Bounding H² instead of H: an Ising–XXZ model on a triangle with a tail

Each site has a spin ½ with Pauli matrices X, Y, Z, and a string is a product of these. Enclose the lowest eigenvalue E₀ of
  (a) H = 2Z₁Z₂ + Z₁Z₃ + Z₂Z₃ + 2Z₃Z₄ + 2X₂X₃ + 2Y₂Y₃
  (b) H = Z₁Z₂ + Z₁Z₃ + Z₂Z₃ + Z₃Z₄ + X₁X₃ + Y₁Y₃
  (c) H = −Z₁Z₂ − 2Z₁Z₃ − 2Z₂Z₃ − Z₃Z₄ + 2X₁X₃ + 2Y₁Y₃

Bounds are rounded outwards (lower ones down, upper ones up). Percentages come from the rounded numbers as printed.

(a) A sum Σ aP of mutually anticommuting strings squares to Σ a², so it is at least −√(Σ a²). Splitting the terms into such groups,
  2Z₁Z₂ + 2X₂X₃ ≥ −√(4 + 4) = −2√2
  2Y₂Y₃ + 2Z₃Z₄ ≥ −√(4 + 4) = −2√2
  Z₁Z₃ + Z₂Z₃ ≥ −2 (term by term)
and E₀ ≥ −2 − 4√2 ≥ −7.6569.

In H², only commuting pairs leave cross terms:
  2(2Z₁Z₂)(Z₁Z₃) = 4Z₂Z₃
  2(2Z₁Z₂)(Z₂Z₃) = 4Z₁Z₃
  2(2Z₁Z₂)(2Z₃Z₄) = 8Z₁Z₂Z₃Z₄
  2(Z₁Z₃)(Z₂Z₃) = 2Z₁Z₂
  2(Z₁Z₃)(2Z₃Z₄) = 4Z₁Z₄
  2(Z₂Z₃)(2Z₃Z₄) = 4Z₂Z₄
  2(Z₂Z₃)(2X₂X₃) = −4Y₂Y₃
  2(Z₂Z₃)(2Y₂Y₃) = −4X₂X₃
  2(2X₂X₃)(2Y₂Y₃) = −8Z₂Z₃
So H² = 18 − 4Z₂Z₃ + 4Z₁Z₃ + 8Z₁Z₂Z₃Z₄ + 2Z₁Z₂ + 4Z₁Z₄ + 4Z₂Z₄ − 4Y₂Y₃ − 4X₂X₃. Shifting H cancels Z₁Z₃: (H − 2)² = 22 − 8Z₂Z₃ + 8Z₁Z₂Z₃Z₄ − 6Z₁Z₂ + 4Z₁Z₄ + 4Z₂Z₄ − 12Y₂Y₃ − 12X₂X₃ − 8Z₃Z₄.

Grouping again,
  −6Z₁Z₂ − 12X₂X₃ ≤ √(36 + 144) = 6√5
  −12Y₂Y₃ − 8Z₃Z₄ ≤ √(144 + 64) = 4√13
  −8Z₂Z₃ + 4Z₁Z₄ + 4Z₂Z₄ + 8Z₁Z₂Z₃Z₄ ≤ 24 (term by term)
Thus (H − 2)² ≤ 46 + 6√5 + 4√13 and E₀ ≥ −6.593.

For an upper bound, take these blocks side by side (unnormalized, with Z = 1 on ↑):
  2|↓↑↓⟩ − |↓↓↑⟩ on sites 1, 2 and 3, with ⟨Z₃⟩ = ⟨Z₁Z₂⟩ = −3/5, ⟨Z₁Z₃⟩ = 3/5, ⟨X₂X₃⟩ = ⟨Y₂Y₃⟩ = −4/5, ⟨Z₂Z₃⟩ = −1
  |↑⟩ on site 4, with ⟨Z₄⟩ = 1
A term's mean is the product of its parts' means in the blocks. This gives ⟨H⟩ = 2·(−3/5) + 3/5 − 1 + 2·(−3/5) + 2·(−4/5) + 2·(−4/5) = −6.

Hence −6.593 ≤ E₀ ≤ −6, a gap of 9.9% of the trial energy's depth below the spectrum's mean (at 0). Numerically (uncertified) E₀ ≈ −6.0000, so the lower bound has all of the slack.

(b) Grouping the terms,
  X₁X₃ + Z₂Z₃ ≥ −√(1 + 1) = −√2
  Y₁Y₃ + Z₃Z₄ ≥ −√(1 + 1) = −√2
  Z₁Z₂ + Z₁Z₃ ≥ −2 (term by term)
and E₀ ≥ −2 − 2√2 ≥ −4.8285.

The cross terms are
  2(Z₁Z₂)(Z₁Z₃) = 2Z₂Z₃
  2(Z₁Z₂)(Z₂Z₃) = 2Z₁Z₃
  2(Z₁Z₂)(Z₃Z₄) = 2Z₁Z₂Z₃Z₄
  2(Z₁Z₃)(Z₂Z₃) = 2Z₁Z₂
  2(Z₁Z₃)(Z₃Z₄) = 2Z₁Z₄
  2(Z₁Z₃)(X₁X₃) = −2Y₁Y₃
  2(Z₁Z₃)(Y₁Y₃) = −2X₁X₃
  2(Z₂Z₃)(Z₃Z₄) = 2Z₂Z₄
  2(X₁X₃)(Y₁Y₃) = −2Z₁Z₃
So H² = 6 + 2Z₂Z₃ + 2Z₁Z₂Z₃Z₄ + 2Z₁Z₂ + 2Z₁Z₄ − 2Y₁Y₃ − 2X₁X₃ + 2Z₂Z₄. Shifting H cancels Z₂Z₃ and Z₁Z₂: (H − 1)² = 7 − 2Z₁Z₃ + 2Z₁Z₂Z₃Z₄ + 2Z₁Z₄ − 4Y₁Y₃ − 4X₁X₃ + 2Z₂Z₄ − 2Z₃Z₄.

Grouping again,
  −4X₁X₃ + 2Z₁Z₄ ≤ √(16 + 4) = 2√5
  −4Y₁Y₃ − 2Z₃Z₄ ≤ √(16 + 4) = 2√5
  −2Z₁Z₃ + 2Z₂Z₄ + 2Z₁Z₂Z₃Z₄ ≤ 6 (term by term)
Thus (H − 1)² ≤ 13 + 4√5 and E₀ ≥ −3.6845.

For an upper bound, take these blocks side by side:
  3|↑↓↑⟩ − 2|↓↑↑⟩ on sites 1, 3 and 4, with ⟨Z₁⟩ = 5/13, ⟨Z₃⟩ = ⟨Z₃Z₄⟩ = −5/13, ⟨X₁X₃⟩ = ⟨Y₁Y₃⟩ = −12/13, ⟨Z₁Z₃⟩ = −1
  |↑⟩ on site 2, with ⟨Z₂⟩ = 1
This gives ⟨H⟩ = 5/13 − 1 − 5/13 − 5/13 − 12/13 − 12/13 = −42/13 ≤ −3.2307.

Hence −3.6845 ≤ E₀ ≤ −3.2307, a gap of 14% of the trial energy's depth below the spectrum's mean (at 0). Numerically E₀ ≈ −3.2361, so the lower bound has 99% of the slack.

(c) Grouping the terms,
  2X₁X₃ − 2Z₂Z₃ ≥ −√(4 + 4) = −2√2
  2Y₁Y₃ − Z₃Z₄ ≥ −√(4 + 1) = −√5
  −Z₁Z₂ − 2Z₁Z₃ ≥ −3 (term by term)
and E₀ ≥ −3 − 2√2 − √5 ≥ −8.0645.

The cross terms are
  2(−Z₁Z₂)(−2Z₁Z₃) = 4Z₂Z₃
  2(−Z₁Z₂)(−2Z₂Z₃) = 4Z₁Z₃
  2(−Z₁Z₂)(−Z₃Z₄) = 2Z₁Z₂Z₃Z₄
  2(−2Z₁Z₃)(−2Z₂Z₃) = 8Z₁Z₂
  2(−2Z₁Z₃)(−Z₃Z₄) = 4Z₁Z₄
  2(−2Z₁Z₃)(2X₁X₃) = 8Y₁Y₃
  2(−2Z₁Z₃)(2Y₁Y₃) = 8X₁X₃
  2(−2Z₂Z₃)(−Z₃Z₄) = 4Z₂Z₄
  2(2X₁X₃)(2Y₁Y₃) = −8Z₁Z₃
So H² = 18 + 4Z₂Z₃ − 4Z₁Z₃ + 2Z₁Z₂Z₃Z₄ + 8Z₁Z₂ + 4Z₁Z₄ + 8Y₁Y₃ + 8X₁X₃ + 4Z₂Z₄. Shifting H cancels Y₁Y₃ and X₁X₃: (H − 2)² = 22 + 12Z₂Z₃ + 4Z₁Z₃ + 2Z₁Z₂Z₃Z₄ + 12Z₁Z₂ + 4Z₁Z₄ + 4Z₂Z₄ + 4Z₃Z₄.

Grouping again,
  12Z₁Z₂ + 4Z₁Z₃ + 12Z₂Z₃ + 4Z₁Z₄ + 4Z₂Z₄ + 4Z₃Z₄ + 2Z₁Z₂Z₃Z₄ ≤ 42 (term by term)
Thus (H − 2)² ≤ 64 and E₀ ≥ −6.

For an upper bound, take the uniform mixture with Z₁Z₃ = Z₂Z₃ = Z₃Z₄ = 1. Only products of the fixed strings have nonzero means, so ⟨Z₁Z₂⟩ = 1, ⟨X₁X₃⟩ = ⟨Y₁Y₃⟩ = 0. This gives ⟨H⟩ = −1 − 2 − 2 − 1 = −6. The bounds meet, so E₀ = −6.